Lower bounds from smaller clusters, for a biexciton with hole mass 50 and electron mass 1 in a plane

Four point charges move in a continuous plane, with H = Σ pᵢ²/2mᵢ + Σᵢ<ⱼ qᵢqⱼ/rᵢⱼ and ħ = 1. Particles 1 to 4 have charges +1, +1, −1, −1 and masses 50, 50, 1, 1. E is the bottom of the spectrum, at zero total momentum, with identical particles symmetric in space. Labels such as 13 name groups of particles. Bound E by splitting H.

Bounds are rounded outwards (lower ones down, upper ones up). Gaps, and percentages of them, come from the printed numbers.

If H is split into pieces, E is at least the sum of their ground energies. An attraction −g/r with kinetic energy νk²/2, where the momentum k is conjugate to the separation, has the ground energy −2g²/ν. An isolated pair has ν = 1/mᵢ + 1/mⱼ:
attracting pairs | g | ν | energy alone
13, 14, 23, 24 | 1 | 1.02 | −1.961

Drop the repulsions (12, 34) and divide each particle's kinetic energy equally among its attractions. Rounded down, the pairs get ν₁₃ = ν₁₄ = ν₂₃ = ν₂₄ = 0.51, so E ≥ −2[4 × 1/0.51] ≥ −15.687. Tuning the shares was found to gain under 1%.

At zero total momentum p₁ can be eliminated, and any combination Σcₙpₙ with cⱼ − cᵢ = 1 (and c₁ = 0) is conjugate to the separation of i and j. A semidefinite program picks
k₁₃ = 0.13p₂ + p₃ + 0.07p₄, ν₁₃ = 0.577
k₁₄ = 0.13p₂ + 0.07p₃ + p₄, ν₁₄ = 0.577
k₂₃ = −0.13p₂ + 0.87p₃ − 0.06p₄, ν₂₃ = 0.577
k₂₄ = −0.13p₂ − 0.06p₃ + 0.87p₄, ν₂₄ = 0.577
To three decimals, Σνk² is 0.039p₂² + 1.019p₃² + 1.019p₄² + 0.039p₂·p₃ + 0.039p₂·p₄ + 0.041p₃·p₄, and twice the kinetic energy is 0.04p₂² + 1.02p₃² + 1.02p₄² + 0.04p₂·p₃ + 0.04p₂·p₄ + 0.04p₃·p₄. Unrounded, the latter minus the former is positive semidefinite. So E ≥ −2[4 × 1/0.577] ≥ −13.865.

A triple can also keep part of a repulsion. Each takes a positive part of the kinetic form, which fixes its three ν (rounded here, with their shares of the isolated values; the rest of each is spent in triples that lack that pair). Its energy is at least inf (hφ)/φ for its Hamiltonian h and any φ > 0 (Barta). Here log φ is a polynomial of 255 terms in compactified distances, and Bernstein expansions verify the infimum. With optimized shares:
134 (and likewise 234): potential −0.41/r₁₃ − 0.41/r₁₄ + 0.5/r₃₄, with ν₁₃ = 0.2542 (25%), ν₁₄ = 0.2542 (25%), ν₃₄ = 0.3129 (16%). Its pair 13 alone would have −1.323, and the triple is above −1.3474.
123 (and likewise 124): potential −0.59/r₁₃ − 0.59/r₂₃ + 0.5/r₁₂, with ν₁₃ = 0.6048 (59%), ν₂₃ = 0.6048 (59%), ν₁₂ = 0.0012 (3.0%). Its pair 13 alone would have −1.151, and the triple is above −1.7731.
So E ≥ −2 × 1.3474 − 2 × 1.7731 ≥ −6.241.

From above, 200 correlated Gaussians give E ≤ −4.850, in ball arithmetic. Relative to that energy:
pieces | E ≥ | gap | seconds
pairs, equal shares | −15.687 | 223% | –
pairs, mixed momenta | −13.865 | 186% | 0.02
triples | −6.241 | 29% | 59
Thus −6.241 ≤ E ≤ −4.850, from the row for triples. Triples close 85% of the gap that pairs leave.

The rest is uncertified. The triples' own trial energies add up to −6.146, so up to about 6.8% of their gap comes from bounding them, and the rest from the splitting. In the Gaussian state the repulsion is 2.27 (12) and 2.08 (34), or 48% of the pairs' gap of 9.015. Each triple's mean in that state exceeds its bound. The last column is the loss, relative to |E|, of the best splitting without that triple and its copies.
triple | mean | excess, over all copies | loss without it
134 (×2) | −0.8041 | 1.0866 | 27%
123 (×2) | −1.6211 | 0.3040 | 83%

The relaxations' optimal ⟨1/r⟩, beside the Gaussian state's:
pairs | coupling | pairs' optimum | triples' optimum | Gaussians
12 | +1 | dropped | 2.0 | 2.27
13, 14, 23, 24 | −1 | 6.93 | 3.8 | 3.51
34 | +1 | dropped | 0.96 | 2.08